Ground-state positivity for a Kitaev–Γ model on an open chain of three sites

Each site has a spin ½ with Pauli matrices X, Y, Z, and a string is a product of these. Without a trial state, bound ⟨O⟩ from below in every ground state, for
  (a) H = −X₁X₂ − 2Z₂Z₃ + Y₁Z₂ + Z₁Y₂ − X₂Y₃ − Y₂X₃
    O = −Y₁Z₂
  (b) H = 3Z₁Z₂ + 3X₂X₃ − X₁Y₂ − Y₁X₂ − Y₂Z₃ − Z₂Y₃
    O = −Z₁Z₂
  (c) H = −X₁X₂ − Z₂Z₃ + Y₁Z₂ + Z₁Y₂ + X₂Y₃ + Y₂X₃
    O = −Z₁Y₂

Lower bounds are rounded down. Percentages come from the rounded numbers as printed.

(a) No operator A can lower a ground state's energy E₀, so ⟨A†[H, A]⟩ = ⟨A†(H − E₀)A⟩ ≥ 0. Write Re for the Hermitian part. A commutator with H has mean 0 in any eigenstate. Take
  A₁ = 6Z₁ + 5iX₁Z₂ + 2iY₁X₂ − 11Z₁Z₂Z₃ + 10Y₂ − 7Z₁X₂Y₃
    [H, A₁] = −8iY₁X₂ − 14Y₂ + 14Z₁ + 8Y₁Y₂Z₃ − 8iX₁Z₂ − 14iY₁Y₃ − 22iX₁Z₃ + 18iX₂Z₃ − 10X₁Y₂Y₃ − 6iZ₂Y₃ + 10X₁X₂X₃ − 4Y₁Z₂X₃
    Re(A₁†[H, A₁]) = −112 + 316X₁X₂ + 352Z₁Y₂ − 442Y₁Z₂ − 114X₁Y₃ − 68Z₂Z₃ + 90Y₁Z₃ + 58Y₂X₃ − 16X₂Y₃ + 152Z₁X₃
  A₂ = Y₁Y₂ + 7iX₁ − 4Z₁Z₂ − iY₃ − 2Z₂X₃
    [H, A₂] = 14Z₁Z₂ − 6iX₂ − 14Y₁Y₂ − 4iX₁Y₂X₃ + 4iY₁X₂Z₃ + 4Z₂X₃ + 8iY₃ − 10iX₁ − 2iY₁Z₂Y₃ − 8iZ₁Y₂Y₃ + 4iZ₁X₂X₃ − 2Y₂Z₃
    Re(A₂†[H, A₂]) = −156 − 104X₁X₂ − 142Y₁Z₂ − 48Z₁X₃ + 24Z₂Z₃ − 116Z₁Y₂ + 36X₂Y₃ − 22Y₂X₃ + 82X₁Y₃ − 6Y₁Z₃
  i[H, Y₁Y₂Y₃]/2 = X₂Y₃ + X₁Y₃ + Y₁Z₂ + Y₁Z₃, whose mean is 0
  i[H, Y₁X₂X₃]/2 = Z₁X₃ − Y₂X₃ − Y₁Z₃ − Y₁Z₂, whose mean is 0
Let W = Re(A₁†[H, A₁]) + 3Re(A₂†[H, A₂]) − 92(i[H, Y₁Y₂Y₃]/2) − 8(i[H, Y₁X₂X₃]/2), and compare it with O term by term:
operator | coefficient in W | in 952·O
Y₁Z₂ | −442 + 3·(−142) − 92 − 8·(−1) = −952 | −952
X₁X₂ | 316 + 3·(−104) = 4 | 0
Z₁Y₂ | 352 + 3·(−116) = 4 | 0
X₁Y₃ | −114 + 3·82 − 92 = 40 | 0
Z₂Z₃ | −68 + 3·24 = 4 | 0
Y₁Z₃ | 90 + 3·(−6) − 92 − 8·(−1) = −12 | 0
Y₂X₃ | 58 + 3·(−22) − 8·(−1) = 0 | 0
X₂Y₃ | −16 + 3·36 − 92 = 0 | 0
Z₁X₃ | 152 + 3·(−48) − 8 = 0 | 0
1 | −112 + 3·(−156) = −580 | 0
So 952·O = W + 580 − 4X₁X₂ − 4Z₁Y₂ − 40X₁Y₃ − 4Z₂Z₃ + 12Y₁Z₃. As ⟨W⟩ ≥ 0 and no string's mean exceeds 1 in size, ⟨O⟩ ≥ (580 − 4 − 4 − 40 − 4 − 12)/952 = 129/238 ≥ 0.5420.

Numerically (uncertified) the least mean is 0.597, of which the bound proves 91%.

(b) Take
  A₁ = 5X₂ − 4iZ₁Y₂ − 7X₃ + iX₁Z₂ + 2Y₁ + 7iZ₂Z₃ − 2iY₂Y₃
    [H, A₁] = 26iZ₁Y₂ − 4X₂ + 24Z₁Z₂X₃ + 2Y₁ − 2iX₁Z₂ − 4Z₁X₂Y₃ + 18X₃ + 6X₁Y₂X₃ + 4iY₂Y₃ − 4iZ₂Z₃ + 16X₁X₂Z₃ − 14Y₁Y₂Z₃ − 4Y₁Z₂Y₃
    Re(A₁†[H, A₁]) = −284 − 324Z₁Z₂ + 74Y₁X₂ + 12X₁Y₂ + 76Z₁Y₃ − 20X₂X₃ + 30Y₁X₃ + 102Z₂Y₃ + 4Y₂Z₃ + 18X₁Z₃
  A₂ = 4Y₂ + 2iZ₁X₂ + 3X₁ + 5Z₃ + 2iX₂Y₃
    [H, A₂] = −18iZ₁X₂ − 8Y₂ + 10iY₁Z₂ − 4Z₁Z₂Z₃ − 8Z₁Y₂Y₃ + 14iZ₂X₃ − 22iX₂Y₃ − 12Z₃ + 4X₁ − 4X₁Z₂Y₃
    Re(A₂†[H, A₂]) = −160 − 154Z₁Z₂ − 86Y₁X₂ − 112Z₁Y₃ − 190X₂X₃ − 202Z₂Y₃ − 108Y₂Z₃ − 20X₁Y₂ − 16X₁Z₃
  i[H, Z₁Y₂X₃]/2 = 3X₂X₃ − 3Z₁Z₂ − Y₁X₃ + Z₁Y₃, whose mean is 0
  i[H, Z₁X₂Z₃]/2 = −3Y₂Z₃ + 3Z₁Y₃ + X₁Z₃ − Z₁Z₂, whose mean is 0
Let W = 2Re(A₁†[H, A₁]) + Re(A₂†[H, A₂]) + 64(i[H, Z₁Y₂X₃]/2) − 34(i[H, Z₁X₂Z₃]/2):
operator | in W | in 960·O
Z₁Z₂ | 2·(−324) − 154 + 64·(−3) − 34·(−1) = −960 | −960
Y₁X₂ | 2·74 − 86 = 62 | 0
X₁Y₂ | 2·12 − 20 = 4 | 0
Z₁Y₃ | 2·76 − 112 + 64 − 34·3 = 2 | 0
X₂X₃ | 2·(−20) − 190 + 64·3 = −38 | 0
Y₁X₃ | 2·30 + 64·(−1) = −4 | 0
Z₂Y₃ | 2·102 − 202 = 2 | 0
Y₂Z₃ | 2·4 − 108 − 34·(−3) = 2 | 0
X₁Z₃ | 2·18 − 16 − 34 = −14 | 0
1 | 2·(−284) − 160 = −728 | 0
So 960·O = W + 728 − 62Y₁X₂ − 4X₁Y₂ − 2Z₁Y₃ + 38X₂X₃ + 4Y₁X₃ − 2Z₂Y₃ − 2Y₂Z₃ + 14X₁Z₃. Thus ⟨O⟩ ≥ (728 − 62 − 4 − 2 − 38 − 4 − 2 − 2 − 14)/960 = 5/8 = 0.625.

Numerically the least mean is 0.696, of which the bound proves 90%.

(c) Squares have nonnegative means in any state. Take
  A₁ = 4X₂ − 2iZ₁Z₂ − 9X₁ + 2iY₁Y₂ + 5Y₃
    [H, A₁] = −10iY₁Y₂ + 8X₂ + 10iZ₁Z₂ + 2iY₂Z₃ − 4Y₁X₂Z₃ + 2iZ₂X₃ − 4Y₁Z₂Y₃ − 4Z₁Y₂Y₃ + 4Z₁X₂X₃ + 8X₁
    Re(A₁†[H, A₁]) = −80 + 10Z₂Z₃ − 12Y₁Z₃ − 10Y₂X₃ − 102Y₁Z₂ − 80X₁X₂ − 102Z₁Y₂ + 24X₂Y₃ + 24X₁Y₃ + 12Z₁X₃
  A₂ = 10Z₂Z₃ − 3iZ₁X₂Z₃ − 5iX₁Y₂Z₃ + X₂Y₃
    [H, A₂] = 20iX₁Y₂Z₃ + 16Y₁Z₃ − 16Z₂Z₃ − 10X₁Y₃ − 6Z₁Y₂ + 10X₁X₂ + 20iZ₁X₂Z₃ + 2iY₁Y₂Y₃ − 2iZ₁Z₂Y₃ + 6Z₁X₃
    Re(A₂†[H, A₂]) = −320 + 318X₁X₂ + 318Y₁Z₂ + 68Z₂Z₃ − 18X₂Y₃ − 330Z₁Y₂ − 50Z₁X₃ + 10X₁Y₃ − 72Y₂X₃ − 60Y₁Z₃
  A₃ = 9Z₁Y₂ + 5X₁X₂ + 6Z₁X₃
    A₃² = 142 + 90Y₁Z₂ + 108Y₂X₃
  i[H, Z₁X₂Z₃]/2 = −Y₁Z₃ + Z₁Y₂ + Z₂Z₃ − Z₁X₃, whose mean is 0
  i[H, Z₁Z₂Y₃]/2 = −Z₁X₃ − X₁Y₃ − X₂Y₃ + Z₁Y₂, whose mean is 0
Let W = 4Re(A₁†[H, A₁]) + Re(A₂†[H, A₂]) + A₃² − 108(i[H, Z₁X₂Z₃]/2) + 106(i[H, Z₁Z₂Y₃]/2):
operator | in W | in 740·O
Z₁Y₂ | 4·(−102) − 330 − 108 + 106 = −740 | −740
Z₂Z₃ | 4·10 + 68 − 108 = 0 | 0
Y₁Z₃ | 4·(−12) − 60 − 108·(−1) = 0 | 0
Y₂X₃ | 4·(−10) − 72 + 108 = −4 | 0
Y₁Z₂ | 4·(−102) + 318 + 90 = 0 | 0
X₁X₂ | 4·(−80) + 318 = −2 | 0
X₂Y₃ | 4·24 − 18 + 106·(−1) = −28 | 0
X₁Y₃ | 4·24 + 10 + 106·(−1) = 0 | 0
Z₁X₃ | 4·12 − 50 − 108·(−1) + 106·(−1) = 0 | 0
1 | 4·(−80) − 320 + 142 = −498 | 0
So 740·O = W + 498 + 4Y₂X₃ + 2X₁X₂ + 28X₂Y₃. Thus ⟨O⟩ ≥ (498 − 4 − 2 − 28)/740 = 116/185 ≥ 0.6270.

Numerically the least mean is 0.667, of which the bound proves 94%.